A sum of squares for the Hubbard model on a hexagon

The operator cᵢσ removes an electron of spin σ, with nᵢσ = c†ᵢσcᵢσ and nᵢ = nᵢ↑ + nᵢ↓. Summing over both spins, over all sites and over the bonds 1–2, 1–6, 2–3, 3–4, 4–5, 5–6, H = −Σ t(c†ᵢσcⱼσ + h.c.) + Σ U nᵢ↑nᵢ↓. There are N particles. Enclose the lowest eigenvalue E₀ for
  t = 1; U = 2; N = 6

The aim is to write the energy as a constant plus squares A†A, whose means cannot be negative. H is unchanged by complex conjugation, ↑ ↔ ↓ and the site permutations (1 2 3 4 5 6) and (1 3)(4 6). Average the ground state over the group that these generate, and write ≃ between operators that then have equal means. Then H ≃ −24c†₁↑c₂↑ + 12n₁↑n₁↓. Take
  A₁ = 6c₁↑ − 5c₂↑ + 5c₃↑ − c₄↑ − c₅↑ − c₆↑ − 6n₂↓c₂↑ + n₄↓c₄↑
    A₁†A₁ = 36n₁↑ + 25n₂↑ + 25n₃↑ + n₄↑ + n₅↑ + n₆↑ + 96n₂↑n₂↓ − n₄↑n₄↓ − (30c†₁↑c₂↑ − 30c†₁↑c₃↑ + 6c†₁↑c₄↑ + 6c†₁↑c₅↑ + 6c†₁↑c₆↑ + 25c†₂↑c₃↑ − 5c†₂↑c₄↑ − 5c†₂↑c₅↑ − 5c†₂↑c₆↑ + 5c†₃↑c₄↑ + 5c†₃↑c₅↑ + 5c†₃↑c₆↑ − c†₄↑c₅↑ − c†₄↑c₆↑ − c†₅↑c₆↑ + 36n₂↓c†₁↑c₂↑ + 30n₂↓c†₂↑c₃↑ − 6n₂↓c†₂↑c₄↑ − 6n₂↓c†₂↑c₅↑ − 6n₂↓c†₂↑c₆↑ − 6n₄↓c†₁↑c₄↑ + 5n₄↓c†₂↑c₄↑ − 5n₄↓c†₃↑c₄↑ + n₄↓c†₄↑c₅↑ + n₄↓c†₄↑c₆↑ + 6n₂↓n₄↓c†₂↑c₄↑ + h.c.) ≃ 89n₁↑ − 128c†₁↑c₂↑ + 60c†₁↑c₃↑ − 12c†₁↑c₄↑ + 95n₁↑n₁↓ − 124n₁↑c†₁↓c₂↓ + 12n₁↑c†₁↓c₃↓ + 24n₁↑c†₁↓c₄↓ − 12n₁↑n₃↑c†₁↓c₃↓
  A₂ = c†₂↑ − c†₃↑ − 6c†₄↑ − 11c†₅↑ − 5c†₆↑ − n₁↓c†₁↑ + 6n₅↓c†₅↑
    A₂†A₂ = 184 + n₁↓ − n₂↑ − n₃↑ − 36n₄↑ − 121n₅↑ − 96n₅↓ − 25n₆↑ − n₁↑n₁↓ + 96n₅↑n₅↓ + (c†₂↑c₃↑ + 6c†₂↑c₄↑ + 11c†₂↑c₅↑ + 5c†₂↑c₆↑ − 6c†₃↑c₄↑ − 11c†₃↑c₅↑ − 5c†₃↑c₆↑ − 66c†₄↑c₅↑ − 30c†₄↑c₆↑ − 55c†₅↑c₆↑ + n₁↓c†₁↑c₂↑ − n₁↓c†₁↑c₃↑ − 6n₁↓c†₁↑c₄↑ − 11n₁↓c†₁↑c₅↑ − 5n₁↓c†₁↑c₆↑ − 6n₅↓c†₂↑c₅↑ + 6n₅↓c†₃↑c₅↑ + 36n₅↓c†₄↑c₅↑ + 30n₅↓c†₅↑c₆↑ + 6n₁↓n₅↓c†₁↑c₅↑ + h.c.) ≃ 184 − 279n₁↑ − 252c†₁↑c₂↑ − 60c†₁↑c₃↑ + 12c†₁↑c₄↑ + 95n₁↑n₁↓ + 124n₁↑c†₁↓c₂↓ − 12n₁↑c†₁↓c₃↓ − 24n₁↑c†₁↓c₄↓ + 12n₁↑n₃↑c†₁↓c₃↓
  (Σn − 6) ≃ −6 + 12n₁↑, whose mean is 0
Let W = A₁†A₁ + A₂†A₂ + 16(Σn − 6), and compare it with the energy term by term:
operator | coefficient in W | in 16H
c†₁↑c₂↑ | −128 − 252 = −380 | −384
n₁↑n₁↓ | 95 + 95 = 190 | 192
n₁↑ | 89 − 279 + 16·12 = 2 | 0
c†₁↑c₃↑ | 60 − 60 = 0 | 0
n₁↑c†₁↓c₂↓ | −124 + 124 = 0 | 0
c†₁↑c₄↑ | −12 + 12 = 0 | 0
n₁↑c†₁↓c₄↓ | 24 − 24 = 0 | 0
n₁↑c†₁↓c₃↓ | 12 − 12 = 0 | 0
n₁↑n₃↑c†₁↓c₃↓ | −12 + 12 = 0 | 0
1 | 184 + 16·(−6) = 88 | 0
So 16H ≃ W − 88 − 2n₁↑ − 4c†₁↑c₂↑ + 2n₁↑n₁↓. As ⟨W⟩ ≥ 0 and products of n's have means in [0, 1] and the other terms in [−½, ½], E₀ ≥ (−88 − 2 − 2)/16 = −23/4 = −5.75.

For an upper bound, fill the orthogonal orbitals (−2, −1, 1, 2, 1, −1), (0, 1, 1, 0, −1, −1) and (1, 1, 1, 1, 1, 1) with both spins. Then γᵢⱼ = ⟨c†ᵢcⱼ⟩ for one spin is the sum of vᵢvⱼ/|v|² over the orbitals v, so γ₁₁ = γ₂₂ = γ₃₃ = γ₄₄ = γ₅₅ = γ₆₆ = 1/2, γ₁₂ = γ₁₆ = γ₂₃ = γ₃₄ = γ₄₅ = γ₅₆ = 1/3. By Wick's theorem, ⟨nᵢnⱼ⟩ = γᵢᵢγⱼⱼ − γᵢⱼ², without the last term for opposite spins, so ⟨n₁↑n₁↓⟩ = ⟨n₂↑n₂↓⟩ = ⟨n₃↑n₃↓⟩ = ⟨n₄↑n₄↓⟩ = ⟨n₅↑n₅↓⟩ = ⟨n₆↑n₆↓⟩ = 1/4. This gives −24·(1/3) = −8 from the hopping and 12·(1/4) = 3 from the interaction. So ⟨H⟩ = −5.

Hence −5.75 ≤ E₀ ≤ −5, a gap of 9.4% of the energy that the trial state gains by hopping (8). Numerically (uncertified) E₀ ≈ −5.4095, so the upper bound has 55% of the slack.